Shifting the density of four strictly correlated dipoles on 11 sites of a Lieb lattice

A finite lattice model has four dipoles, at most one per site. The sites are A (0,0), B (1,0), C (1,1), D (1,2), E (2,2), F (3,2), G (4,2), H (1,3), J (3,3), K (1,4), L (2,4):

  A B
    C
    D E F G
    H   J
    K L

The dipolar pair energy 400/r³ is rounded to w = 400, 141, 50, 36, 18, 15, 13, 9, 6, 6, 5, 4 at squared distances r² = 1, 2, 4, 5, 8, 9, 10, 13, 16, 17, 18, 20. For 0 ≤ x ≤ 0.8 the mean occupations are ρ = A 0.2, B 0.4, C 0.95 − x, D 0.55, E 0.3, F 0.15, G 0.05 + x, H 0.2, J 0.4, K x, L 0.8 − x. A plan is a mixture of configurations (lists of occupied sites) with these means, and V(x) is the least mean repulsion of any plan.

The pair energies are
    B   C   D   E   F   G   H   J   K   L
A 400 141  36  18   9   4  13   5   6   4
B     400  50  36  18   9  15   9   6   6
C         400 141  36  13  50  18  15  13
D             400  50  15 400  36  50  36
E                 400  50 141 141  36  50
F                     400  36 400  18  36
G                          13 141   9  18
H                              50 400 141
J                                  36 141
K                                     400

Lower bounds. For a potential u on the sites, let c be the least of repulsion minus summed u over the 330 configurations. Averaging over a plan gives V(x) ≥ c + Σ u_i ρ_i(x), a line of slope u_G + u_K − u_C − u_L. Each u below is optimal at the stated x, and a configuration that attains c is in brackets.
1. At x = 0, u = (131, 410, 785, 649, 390, 76, 0, 300, 149, 74, 163) has c = 504 − 1606 = −1102 (ACEH) and Σuρ = 1671.3 − 874x, so V ≥ 569.3 − 874x.
2. At x = 0.8, u = (0, 23, 141, 259, 266, 176, 123, 244, 171, 128, 123) has c = 169 − 563 = −394 (ADFK) and Σuρ = 613.55 − 13x, so V ≥ 219.55 − 13x.
3. Lines 1 and 2 cross at x ≈ 0.41, where u = (0, 25, 386, 415, 205, 70, 8, 152, 82, 8, 29) has c = 277 − 620 = −343 (ACHJ) and Σuρ = 763.75 − 399x, so V ≥ 420.75 − 399x.
4. Lines 1 and 3 cross at x ≈ 0.31, where u = (82, 347, 715, 504, 294, 69, 0, 145, 81, 1, 22) has c = 636 − 1382 = −746 (ACDJ) and Σuρ = 1289.2 − 736x, so V ≥ 543.2 − 736x.
5. Lines 2 and 3 cross at x ≈ 0.52, where u = (0, 23, 169, 200, 186, 68, 8, 168, 63, 24, 26) has c = 277 − 400 = −123 (ACHJ) and Σuρ = 425.75 − 163x, so V ≥ 302.75 − 163x.
6. Lines 1 and 4 cross at x ≈ 0.19, where u = (82, 361, 729, 570, 360, 69, 0, 199, 149, 3, 92) has c = 367 − 1263 = −896 (ACEL) and Σuρ = 1458.2 − 818x, so V ≥ 562.2 − 818x.
7. Lines 3 and 4 cross at x ≈ 0.36, where u = (88, 113, 474, 503, 293, 68, 6, 144, 80, 0, 21) has c = 636 − 1145 = −509 (ACDJ) and Σuρ = 965.75 − 489x, so V ≥ 456.75 − 489x.
8. Lines 2 and 5 cross at x ≈ 0.55, where u = (0, 23, 141, 259, 273, 183, 123, 237, 178, 121, 123) has c = 169 − 563 = −394 (ADFK) and Σuρ = 618.1 − 20x, so V ≥ 224.1 − 20x.
9. Lines 1 and 6 cross at x ≈ 0.13, where u = (112, 391, 759, 630, 390, 69, 0, 281, 149, 55, 144) has c = 504 − 1542 = −1038 (ACEH) and Σuρ = 1604.7 − 848x, so V ≥ 566.7 − 848x.
10. Lines 4 and 6 cross at x ≈ 0.23, where u = (82, 347, 715, 556, 346, 69, 0, 197, 133, 1, 74) has c = 636 − 1486 = −850 (ACDJ) and Σuρ = 1406.2 − 788x, so V ≥ 556.2 − 788x.

Upper bounds. At both ends, and wherever the highest line changes, a plan attains it:
x = 0: 0.25 CDJL + 0.15 ACEL + 0.15 BCHJ + 0.1 BCDL + 0.1 BCEL + 0.1 CDFL + 0.05 ACEH + 0.05 BDFL + 0.05 CDGL costs 0.25·644 + 0.15·367 + 0.15·542 + 0.1·905 + 0.1·646 + 0.1·571 + 0.05·504 + 0.05·196 + 0.05·495 = 569.3.
Lines 1 and 9, x = 2.6/26 = 0.1: 0.15 ACEL + 0.15 BCHJ + 0.15 BDFL + 0.15 CDGL + 0.15 CDJL + 0.1 BCEL + 0.1 CDJK + 0.05 ACEH costs 0.15·367 + 0.15·542 + 0.15·196 + 0.15·495 + 0.15·644 + 0.1·646 + 0.1·555 + 0.05·504 = 481.9.
Lines 9 and 6, x = 4.5/30 = 0.15: 0.2 ACEL + 0.2 CDGL + 0.15 BCHJ + 0.15 BDFL + 0.1 CDJK + 0.05 BCEL + 0.05 BDJK + 0.05 CDJL + 0.05 CEHJ costs 0.2·367 + 0.2·495 + 0.15·542 + 0.15·196 + 0.1·555 + 0.05·646 + 0.05·187 + 0.05·644 + 0.05·541 = 439.5.
Lines 6 and 10, x = 6/30 = 0.2: 0.2 ACEL + 0.2 CDGL + 0.15 BCHJ + 0.15 BDFL + 0.1 BDJK + 0.1 CDJK + 0.05 CEGL + 0.05 CEHJ costs 0.2·367 + 0.2·495 + 0.15·542 + 0.15·196 + 0.1·187 + 0.1·555 + 0.05·285 + 0.05·541 = 398.6.
Lines 10 and 4, x = 13/52 = 0.25: 0.15 ACEL + 0.15 BDFL + 0.15 BDJK + 0.15 CDGL + 0.1 BCHJ + 0.1 CDJK + 0.1 CEGL + 0.05 ACHJ + 0.05 CEGH costs 0.15·367 + 0.15·196 + 0.15·187 + 0.15·495 + 0.1·542 + 0.1·555 + 0.1·285 + 0.05·277 + 0.05·408 = 359.2.
Lines 4 and 7, x = 86.45/247 = 0.35: 0.25 BDJK + 0.15 ACHJ + 0.15 BDFL + 0.15 CDGL + 0.1 CEGK + 0.1 CEGL + 0.05 ACEL + 0.05 CEGH costs 0.25·187 + 0.15·277 + 0.15·196 + 0.15·495 + 0.1·264 + 0.1·285 + 0.05·367 + 0.05·408 = 285.6.
Lines 7 and 3, x = 36/90 = 0.4: 0.25 BDJK + 0.15 ACHJ + 0.15 CEGK + 0.1 BDFL + 0.1 CDGL + 0.1 CEGL + 0.05 ADFL + 0.05 BDGL + 0.05 CEGH costs 0.25·187 + 0.15·277 + 0.15·264 + 0.1·196 + 0.1·495 + 0.1·285 + 0.05·171 + 0.05·134 + 0.05·408 = 261.15.
Lines 3 and 5, x = 118/236 = 0.5: 0.25 BDJK + 0.25 CEGK + 0.15 ADFL + 0.15 BDGL + 0.1 CGHJ + 0.05 ACHJ + 0.05 CEGH costs 0.25·187 + 0.25·264 + 0.15·171 + 0.15·134 + 0.1·285 + 0.05·277 + 0.05·408 = 221.25.
Lines 5 and 8, x = 78.65/143 = 0.55: 0.25 BDJK + 0.25 CEGK + 0.15 BDGL + 0.15 CGHJ + 0.1 ADFL + 0.05 ADFK + 0.05 AEGH costs 0.25·187 + 0.25·264 + 0.15·134 + 0.15·285 + 0.1·171 + 0.05·169 + 0.05·239 = 213.1.
Lines 8 and 2, x = 4.55/7 = 0.65: 0.15 ADFK + 0.15 BDGL + 0.15 BDJK + 0.15 CEGK + 0.15 CGHJ + 0.1 BEGK + 0.1 DGJK + 0.05 AEGH costs 0.15·169 + 0.15·134 + 0.15·187 + 0.15·264 + 0.15·285 + 0.1·146 + 0.1·287 + 0.05·239 = 211.1.
x = 0.8: 0.25 BEGK + 0.25 DGJK + 0.15 ADFK + 0.15 BDGK + 0.15 CGHJ + 0.05 AEGH costs 0.25·146 + 0.25·287 + 0.15·169 + 0.15·139 + 0.15·285 + 0.05·239 = 209.15.
Mixing neighbouring plans attains it in between, so V is exact throughout. Its greatest sag below its end-to-end chord is 128.08, and relative to that the largest gap was 35% with 2 lines, 13% with 3, 3.9% with 4, 2.7% with 5, 2.6% with 6 and 0.74% with 7 to 9.

At a kink two potentials are optimal, so their difference stops a combination of counts n from fluctuating:
x | slope | in every optimal plan
0.1 | −874 → −848 | 19n(EGJ) + 12n(F) − 7n(C) = 12, and also n(CF) = 1
0.15 | −848 → −818 | 15n(FGJ) − 11n(KL) − 15n(D) − 26n(H) = −11
0.2 | −818 → −788 | 7n(AFG) + 6n(HK) − n(J) − 2n(L) = 5, and also n(JL) = 1
0.25 | −788 → −736 | n(DEHJL) = 2
0.35 | −736 → −489 | 7n(AG) − 233n(B) − 240n(C) = −233, and also n(BC) = 1
0.4 | −489 → −399 | 16n(HKL) + 15n(FGJ) = 31
0.5 | −399 → −163 | 35n(HK) + 19n(AG) + 17n(BF) + 16n(L) − 196n(D) − 198n(C) = −144, and also n(CD) = 1
0.55 | −163 → −20 | 143n(C) + 115n(AB) + 56n(D) + 46n(H) + 28n(E) + 18n(KL) = 189, and also n(ABC) = 1
0.65 | −20 → −13 | n(HK) − n(EFJ) = 0
For any bias b between −736 and −489, V(x) − bx is least at x = 0.35.